A two-dimensional exciton near a dielectric interface in a magnetic field

At the distance d = 3 begins a medium with 1/3 times the permittivity, so v = 1/r + 0.5/√(r² + 36). In excitonic units the relative motion in the continuum plane has H = −½∇² + V, with V = −v + 0.005r² for equal masses and zero pseudomomentum in a field B = 0.2. Enclose E, the lowest level with angular momentum m = 0.

Bounds are rounded outwards (lower ones down, upper ones up), and coefficients so as to lower each tangent and raise the parabola. Gaps and percentages come from the printed numbers.

Near 0, v ≈ 1/r + 1/12, and far out v ≈ 1.5/r − 9/r³. Since V ≥ −1.5/r, the Coulomb level with no nodes, n = 1/2, gives E ≥ −1.5²/(2·0.5²) = −9/2. V is convex in 1/r, so it lies above its tangent at r = 0.25, −0.083 − 1.001/r. Hence E ≥ −0.083 − 1.001²/(2·0.5²) ≥ −2.088. V is concave in r², so it lies below the parabola −1.583 + 0.5062r² that touches at r = 1. Its frequency is ω = √1.0124, so E ≤ −1.583 + ω ≤ −0.576.

The positive function ψ = (r + 29)^(2.523) exp(−2.087r) has
  Hψ/ψ = V − 2.1777845 + 1/r + 5.309001/(r + 29) − 1.9212645/(r + 29)².
Interval arithmetic shows that this exceeds −2.09 everywhere, so by Barta's theorem E does too.
Some values, each from the unrounded v:
r | r·v | V | tangent | parabola | Hψ/ψ
0.01 | 1.00 | −100 | −100 | −1.58 | −2.08
0.05 | 1.00 | −20.1 | −20.1 | −1.58 | −2.08
0.1 | 1.01 | −10.1 | −10.1 | −1.58 | −2.08
0.2 | 1.02 | −5.08 | −5.09 | −1.56 | −2.08
0.4 | 1.03 | −2.58 | −2.59 | −1.50 | −2.08
0.5 | 1.04 | −2.08 | −2.09 | −1.46 | −2.08
0.7 | 1.06 | −1.51 | −1.51 | −1.33 | −2.08
1 | 1.08 | −1.08 | −1.08 | −1.08 | −2.08
2 | 1.16 | −0.559 | −0.584 | 0.442 | −2.07

Temple's E ≥ ⟨H⟩ − variance/(ρ − ⟨H⟩) needs a floor ρ under all but one level of m = 0. The tangent at r = 2, with n = 3/2, gives −0.0112 − 1.096²/(2·1.5²) ≥ −0.2782. That is used as ρ. The trial φ = exp(−2r) has Hφ = (−2)exp(−2r) + (V + 1/r)φ, so ⟨H⟩ ≈ 2.000 − 4.083 + 0.002 = −2.081, the first term being kinetic, with variance 1.22e-5. Subtracting 1.22e-5/1.80 gives E ≥ −2.082.

Lehmann's and Ritz's bounds from (1 + (α − 2)r)exp(−αr), with a geometric sequence of α chosen afresh in each row. The moments (uncertified) are Ritz's, and the variance is that of the mixture with the highest Temple bound. Gaps are relative to the last ⟨v⟩.
functions | first α | ratio | ⟨r⟩ | ⟨v⟩ | variance | lower | upper | gap/⟨v⟩ | seconds, given the α
1 | 2 | – | 0.500 | 4.08 | 1.2e-5 | −2.0810418 | −2.0810349 | 1.7e-6 | 0.02
2 | 1.7 | 1.2 | 0.499 | 4.09 | 1.5e-6 | −2.08104082 | −2.08104052 | 7.3e-8 | 0.02

So −2.08104082 ≤ E ≤ −2.08104052. Half of the variance comes from r < 1.5 with one function, and from r < 1.8 with 2. Relative to ⟨v⟩, the earlier lower bounds fall short of the best upper one by 59% (Coulomb), 0.17% (tangent) and 0.22% (Barta).

Varying B:
B | tangent | parabola | lower | upper
0.07 | −2.089 | −0.581 | −2.0827 | −2.0826
0.14 | −2.088 | −0.579 | −2.0820 | −2.0819
0.2 | −2.088 | −0.576 | −2.0811 | −2.0810
0.28 | −2.087 | −0.572 | −2.0793 | −2.0792
0.56 | −2.085 | −0.545 | −2.0685 | −2.0684